A sum of squares for six Majorana fermions with six couplings

The γᵢ are Hermitian, with γᵢγⱼ + γⱼγᵢ = 2δᵢⱼ, and act on 8 states, of both fermion parities. A string is a Hermitian product such as iγ₁γ₂, and squares to 1. Enclose the lowest eigenvalue E₀ of
  (a) H = 2γ₁γ₂γ₃γ₅ + 2γ₁γ₂γ₄γ₆ − 2γ₁γ₂γ₅γ₆ − γ₁γ₃γ₄γ₅ + γ₁γ₄γ₅γ₆ − γ₂γ₃γ₅γ₆
  (b) H = 3γ₁γ₂γ₃γ₅ + 2γ₁γ₂γ₄γ₆ + γ₁γ₂γ₅γ₆ + 2γ₁γ₃γ₄γ₅ + γ₁γ₄γ₅γ₆ − 2γ₂γ₃γ₅γ₆

Bounds are rounded outwards (lower ones down, upper ones up). Unless stated otherwise, percentages come from the rounded numbers as printed.

(a) Giving each term its own lowest eigenvalue, E₀ ≥ −9. The aim is to write the energy as a constant plus squares A†A, whose means cannot be negative. Take
  A₁ = 3γ₁ + 4γ₁γ₂γ₄ + 6γ₁γ₂γ₅ + 8γ₄γ₅γ₆
    A₁†A₁ = 125 + 48γ₁γ₄γ₅γ₆ − 64γ₁γ₂γ₅γ₆ + 96γ₁γ₂γ₄γ₆
  A₂ = 4γ₂ + 2γ₄ − 5γ₁γ₃γ₅ − 2γ₁γ₂γ₆ + γ₁γ₅γ₆
    A₂†A₂ = 50 + 40γ₁γ₂γ₃γ₅ − 8γ₁γ₂γ₅γ₆ − 20γ₁γ₃γ₄γ₅ − 8γ₁γ₂γ₄γ₆ − 4γ₁γ₄γ₅γ₆ − 20γ₂γ₃γ₅γ₆
Let W = A₁†A₁ + 2A₂†A₂, and compare it with the energy term by term:
operator | coefficient in W | in 40H
γ₁γ₂γ₃γ₅ | 2·40 = 80 | 80
γ₁γ₂γ₄γ₆ | 96 + 2·(−8) = 80 | 80
γ₁γ₂γ₅γ₆ | −64 + 2·(−8) = −80 | −80
γ₁γ₃γ₄γ₅ | 2·(−20) = −40 | −40
γ₁γ₄γ₅γ₆ | 48 + 2·(−4) = 40 | 40
γ₂γ₃γ₅γ₆ | 2·(−20) = −40 | −40
1 | 125 + 2·50 = 225 | 0
So 40H = W − 225. As ⟨W⟩ ≥ 0, E₀ ≥ −45/8 = −5.625.

For an upper bound, start from the uniform mixture with γ₁γ₃γ₄γ₅ = γ₁γ₂γ₅γ₆ = 1. With c = cos θ and s = sin θ, U = exp(iθG/2) has U†PU = cP + i·sPG if P anticommutes with G. Apply U in turn for
  G = iγ₄γ₅, c₁ = 3/5, s₁ = 4/5
  G = iγ₂γ₄, c₂ = 21/29, s₂ = −20/29
Only products of the fixed strings have nonzero means in the starting state, so ⟨γ₁γ₂γ₃γ₅⟩ = s₂ = −20/29, ⟨γ₁γ₂γ₄γ₆⟩ = −s₁ = −4/5, ⟨γ₁γ₂γ₅γ₆⟩ = c₁c₂ = 63/145, ⟨γ₁γ₃γ₄γ₅⟩ = c₂ = 21/29, ⟨γ₁γ₄γ₅γ₆⟩ = c₁s₂ = −12/29, ⟨γ₂γ₃γ₅γ₆⟩ = s₁c₂ = 84/145. This gives ⟨H⟩ = 2·(−20/29) + 2·(−4/5) − 2·(63/145) − 21/29 − 12/29 − 84/145 = −807/145 ≤ −5.5655.

Hence −5.625 ≤ E₀ ≤ −5.5655, a gap of 1.1% of the trial energy's depth below the spectrum's mean (at 0). Numerically (uncertified) E₀ ≈ −5.5709, so the lower bound has 91% of the slack. Of the unrounded lower bound's slack in the ground state, in shares rounded to add up, the squares in turn hold 9%, 91%.

(b) Term by term, E₀ ≥ −11. Take
  A₁ = 8 + 6γ₁γ₂γ₃γ₅ − 2γ₁γ₂γ₅γ₆ + 4γ₁γ₄γ₅γ₆ + γ₂γ₃γ₅γ₆ + 6γ₂γ₅ + 2γ₄γ₅ − 6γ₃γ₆ + 2γ₁γ₂γ₃γ₄ − 2γ₂γ₃γ₄γ₆
    A₁†A₁ = 205 + 112γ₁γ₂γ₃γ₅ + 40γ₁γ₂γ₅γ₆ + 36γ₁γ₄γ₅γ₆ − 80γ₂γ₃γ₅γ₆ + 12γ₂γ₃γ₄γ₆ + 80γ₁γ₂γ₄γ₆ + 8γ₃γ₄γ₅γ₆ + 80γ₁γ₃γ₄γ₅
Let W = A₁†A₁:
operator | in W | in 40H
γ₁γ₂γ₃γ₅ | 112 | 120
γ₁γ₂γ₄γ₆ | 80 | 80
γ₁γ₂γ₅γ₆ | 40 | 40
γ₁γ₃γ₄γ₅ | 80 | 80
γ₁γ₄γ₅γ₆ | 36 | 40
γ₂γ₃γ₅γ₆ | −80 | −80
γ₂γ₃γ₄γ₆ | 12 | 0
γ₃γ₄γ₅γ₆ | 8 | 0
1 | 205 | 0
So 40H = W − 205 + 8γ₁γ₂γ₃γ₅ + 4γ₁γ₄γ₅γ₆ − 12γ₂γ₃γ₄γ₆ − 8γ₃γ₄γ₅γ₆. As ⟨W⟩ ≥ 0 and no string's mean exceeds 1 in size, E₀ ≥ (−205 − 8 − 4 − 12 − 8)/40 = −5.925.

For an upper bound, start from the uniform mixture with γ₁γ₂γ₃γ₅ = γ₁γ₂γ₄γ₆ = −1. Apply U in turn for
  G = iγ₂γ₅, c₁ = 15/17, s₁ = −8/17
  G = iγ₃γ₆, c₂ = 12/13, s₂ = −5/13
Then ⟨γ₁γ₂γ₃γ₅⟩ = −c₂ = −12/13, ⟨γ₁γ₂γ₄γ₆⟩ = −c₁c₂ = −180/221, ⟨γ₁γ₂γ₅γ₆⟩ = s₂ = −5/13, ⟨γ₁γ₃γ₄γ₅⟩ = −s₁s₂ = −40/221, ⟨γ₁γ₄γ₅γ₆⟩ = s₁c₂ = −96/221, ⟨γ₂γ₃γ₅γ₆⟩ = 0. This gives ⟨H⟩ = 3·(−12/13) + 2·(−180/221) − 5/13 + 2·(−40/221) − 96/221 = −1233/221 ≤ −5.5791.

Hence −5.925 ≤ E₀ ≤ −5.5791, a gap of 6.2% of the trial energy's depth below the spectrum's mean (at 0). Numerically E₀ ≈ −5.6897, so the lower bound has 68% of the slack.